Weighted clusters for the spin-1/2 ring-exchange model on the triangle-decorated fluorite net, J = (1, 1, 1), K = 0.2

Spins 1/2 sit on the infinite fluorite net with an extra site joined to both ends of every bond. Its 3D cell has eleven sites (A, B1, B2, C1 to C8), and B1(1,0,0) is B1 shifted by (1,0,0) cells. Each cell's 24 bonds form three symmetry classes:
class 1, J₁ = 1: A–B1, A–B1(1,0,0), A–B1(0,1,0), A–B1(0,0,−1), A–B2, A–B2(−1,0,0), A–B2(0,−1,0), A–B2(0,0,1) (original bonds, making a connected net)
class 2, J₂ = 1: A–C1, A–C2, A–C3(0,0,−1), A–C4, A–C5, A–C6, A–C7, A–C8 (making eight-arm stars)
class 3, J₃ = 1: B1–C2(−1,0,0), B1–C3, B1–C5(0,−1,0), B1–C8, B2–C1(1,0,0), B2–C4(0,1,0), B2–C6, B2–C7(0,0,−1) (making four-arm stars)
H = Σ J Sᵢ·Sⱼ + K Σ R counts each bond once, with K = 0.2 and ħ = 1. Each cell has a term R on the rings A–B1–A(0,0,1)–B2(0,0,1), A–B1(0,1,0)–A(0,1,0)–B2, A–B1(0,1,0)–A(0,1,1)–B2(0,0,1), A–B1(1,0,0)–A(1,−1,0)–B2(0,−1,0), A–B1(1,0,0)–A(1,0,0)–B2 and A–B1(1,0,0)–A(1,0,1)–B2(0,0,1). It is the cyclic permutation of the four spins plus its inverse. Bound the ground-state energy per site, e.

Bounds are rounded outwards (lower ones down, upper ones up). Unless stated otherwise, gaps and percentages come from the printed numbers.

Let c₁, c₂, c₃ be the means of ⟨S·S⟩ over each class and r that of ⟨R⟩ over the rings. Then e = (8/11)c₁ + (8/11)c₂ + (8/11)c₃ + (6/55)r. One bond has S·S = −3/4, 1/4 at total spin 0, 1, with levels −0.75, 0.25. R lies between −2 and 2. Term by term, e ≥ −(24/11) × 0.75 − (6/11) × 0.4 > −1.8546.

Any state bounds e from above. These repeat a unit along the given cell vectors, perhaps with commuting or disjoint gates on top, so that interval arithmetic can evaluate them on the infinite lattice.
optimized unit | repeated by | e ≤
22 unentangled spins | (1,0,0) (1,−1,1) (0,1,1) | −0.2786
two 11-site clusters | (1,0,0) (0,1,2) (0,1,0) | −0.3454
one 16-site and six 1-site clusters joined by four 4-site gates | (1,0,0) (1,−1,1) (0,1,1) | −0.3700

For Anderson's cluster bound, spread one cell's total couplings, 8 for c₁, 8 for c₂, 8 for c₃ and 1.2 for r, over the matching terms in a cluster, to make an operator W. Averaged over its symmetry copies, ⟨W⟩ = 11e in the ground state, so e ≥ λ/11 for its lowest eigenvalue λ. The weights can be tuned, and other terms added with weights that cancel over equivalent places, since neither changes that average. These are five of 30 clusters tried with tuned weights, each the best trade-off of bound and simplicity in its size range, except II, picked as a weaker contrast:
I, a class-1 hexagon with two of its 52 neighbours: A, B1, A(−1,0,0), B1(−1,1,0), A(−1,1,0), B1(0,1,0), B2(−1,0,0), C4(−1,1,0)
II, a class-1 square with four of its 36 neighbours: A, B1, A(−1,0,0), B2(−1,0,0), C1, C8, C2(−1,0,0), C6(−1,0,0)
III, a class-1 hexagon with four of its 52 neighbours: A, B1, A(−1,0,0), B1(−1,1,0), A(−1,1,0), B1(0,1,0), B2(−1,0,0), C4(−1,1,0), C2(−1,1,0), C8(−1,1,0)
IV, a class-1 hexagon with six of its 52 neighbours: A, B1, A(−1,0,0), B1(−1,1,0), A(−1,1,0), B1(0,1,0), B2(−1,0,0), C4(−1,1,0), C1, C6(−1,0,0), C2(−1,1,0), C8(−1,1,0)
V, a class-1 hexagon with eight of its 52 neighbours: A, B1, A(−1,0,0), B1(−1,1,0), A(−1,1,0), B1(0,1,0), B2(−1,0,0), C4(−1,1,0), C1, C6(−1,0,0), C2(−1,1,0), C8(−1,1,0), C5, C5(−1,0,0)

The table has certified lower bounds on e, with the number of free weights in brackets. The gap is from a row's best bound to the best trial state's energy, relative to 0.3973, that state's depth below the infinite-temperature energy 3/110.
cluster | sites | bonds by class | equal weights | tuned weights | added pair terms | added four-site terms | gap | seconds
I | 8 | 9+1+1 | −0.9918 | −0.6880 (5) | −0.6806 (9) | −0.6714 (44) | 76% | 0.2
II | 8 | 4+4+4 | −0.6970 | none free | none free | none free | 82% | <0.1
III | 10 | 9+3+3 | −0.8335 | −0.6526 (7) | −0.6491 (13) | −0.6384 (67) | 68% | 0.7
IV | 12 | 9+5+5 | −0.7089 | −0.5819 (9) | −0.5793 (21) | not run | 53% | 0.6
V | 14 | 9+7+7 | −0.6216 | −0.5709 (11) | −0.5650 (32) | not run | 49% | 3
On V, tuned weights close 20% of the gap from −0.6216 and added pair terms 2.3%.

Number the sites of V from 1 to 14. Each row's terms share its weight evenly.
for | terms | equal weight | mean in a ground state of that W | tuned weight
c₁ | 1–2, 2–3 | 16/9 | −0.413 | −0.65
c₁ | 1–6, 3–4 | 16/9 | −0.040 | 1.13
c₁ | 1–7, 3–7 | 16/9 | 0.010 | 2.4
c₁ | 4–5, 5–6 | 16/9 | −0.107 | 2.64
c₁ | 5–7 | 8/9 | −0.201 | 2.48
c₂ | 1–9, 3–10 | 16/7 | −0.326 | 1.94
c₂ | 1–13, 3–14 | 16/7 | −0.130 | 1.35
c₂ | 5–8 | 8/7 | −0.095 | 1.84
c₂ | 5–11, 5–12 | 16/7 | −0.297 | 2.87
c₃ | 4–12, 6–11 | 16/7 | −0.219 | 1.56
c₃ | 4–14, 6–13 | 16/7 | −0.516 | 1.02
c₃ | 7–8 | 8/7 | −0.285 | 2.08
c₃ | 7–9, 7–10 | 16/7 | −0.325 | 3.34
r | 3–2–1–7 | 0.4 | −1.251 | 0.46
r | 3–4–5–7, 5–6–1–7 | 0.8 | −0.754 | 0.74
Equal weights let c₁ be −0.413 on 1–2 but 0.010 on the equivalent 1–7. Tuning gives these two terms the weights −0.33 and 1.2, and both means become −0.133 in a mixture of the tuned W's lowest states. For total Sᶻ = 0, 1, 2, 3, 4, W's lowest levels are −6.2802, −6.2787, −6.2503, −6.1113, −5.1777, and no other sector goes below the least of them. With these rounded weights, interval Cholesky factorization proves W ≥ −6.2803, so e ≥ −0.5710. The table's −0.5709 comes from a separate certificate, with the weights tuned to seven decimals.

That optimum still tells apart operators that the lattice makes equivalent. Added terms equalize the sets (a), (b) and (c) in turn, each the best of up to four tried, using seven of the 21 further free weights.
set | added terms | mean just before its turn | weight
(a) | S·S on 8–9, 8–10 | 0.066 | 0.19
(a) | S·S on 9–10 | 0.150 | 0.14
(a) | S·S on 11–13, 12–14 | −0.156 | −0.33
(b) | S·S on 2–8 | −0.095 | −0.13
(b) | S·S on 4–9, 6–10 | 0.039 | 0.13
(c) | S·S on 1–8, 3–8 | 0.026 | −0.18
(c) | S·S on 1–10, 3–9 | 0.036 | −0.02
(c) | S·S on 1–11, 3–12 | 0.021 | −0.16
(c) | S·S on 5–9, 5–10 | 0.045 | 0.17
(c) | S·S on 5–13, 5–14 | 0.045 | 0.19
The 15 earlier weights are now 0.03, 0.78, 2.41, 2.7, 2.08, 1.63, 1.33, 1.82, 3.22, 1.6, 0.93, 2.05, 3.42, 0.38, 0.82. With this rounding, W ≥ −6.2280, so e ≥ −0.5662, a gain of 0.0048. With unrounded weights, the three steps bring 76%, 17% and 7% of the gain. The table's −0.5650 comes from a separate certificate, with all 32 free weights tuned to seven decimals.

The best lower bound is the table's entry for V with added pair terms, whose certificate isn't printed. So −0.5650 ≤ e ≤ −0.3700, which is 0.0914 to 0.2864 below the unentangled state's −0.2786.
uncertified mean | optimum of cluster V | best trial state | difference × coefficient in e
c₁ | −0.1323 | −0.0269 | 0.0767
c₂ | −0.2462 | −0.1815 | 0.0471
c₃ | −0.2475 | −0.2839 | −0.0265
r | −1.0054 | −0.1100 | 0.0977
The last column adds up to 0.1950, which is cluster V's gap.

Retuning cluster IV, without added terms, at other values of K gives these bounds, beside its uncertified means:
K | e ≥ | c₁ | c₂ | c₃ | r
−0.4 | −0.7971 | 0.21 | −0.39 | −0.39 | 1.77
−0.2 | −0.6174 | 0.14 | −0.39 | −0.38 | 1.48
0 | −0.4959 | −0.01 | −0.34 | −0.34 | 0.25
0.4 | −0.7073 | −0.15 | −0.24 | −0.22 | −1.22
0.6 | −0.8469 | −0.15 | −0.22 | −0.19 | −1.33
1 | −1.1546 | −0.16 | −0.18 | −0.15 | −1.48
Used as a trial state at another K, the original ground state has energy e + ((6/11)r)(K − 0.2), which can't be below that row's bound. Since e ≤ −0.3700, K = 1 gives r ≥ (−1.1546 + 0.3700)/(24/55) ≥ −1.799 and K = −0.2 gives r ≤ (−0.6174 + 0.3700)/(−12/55) ≤ 1.134.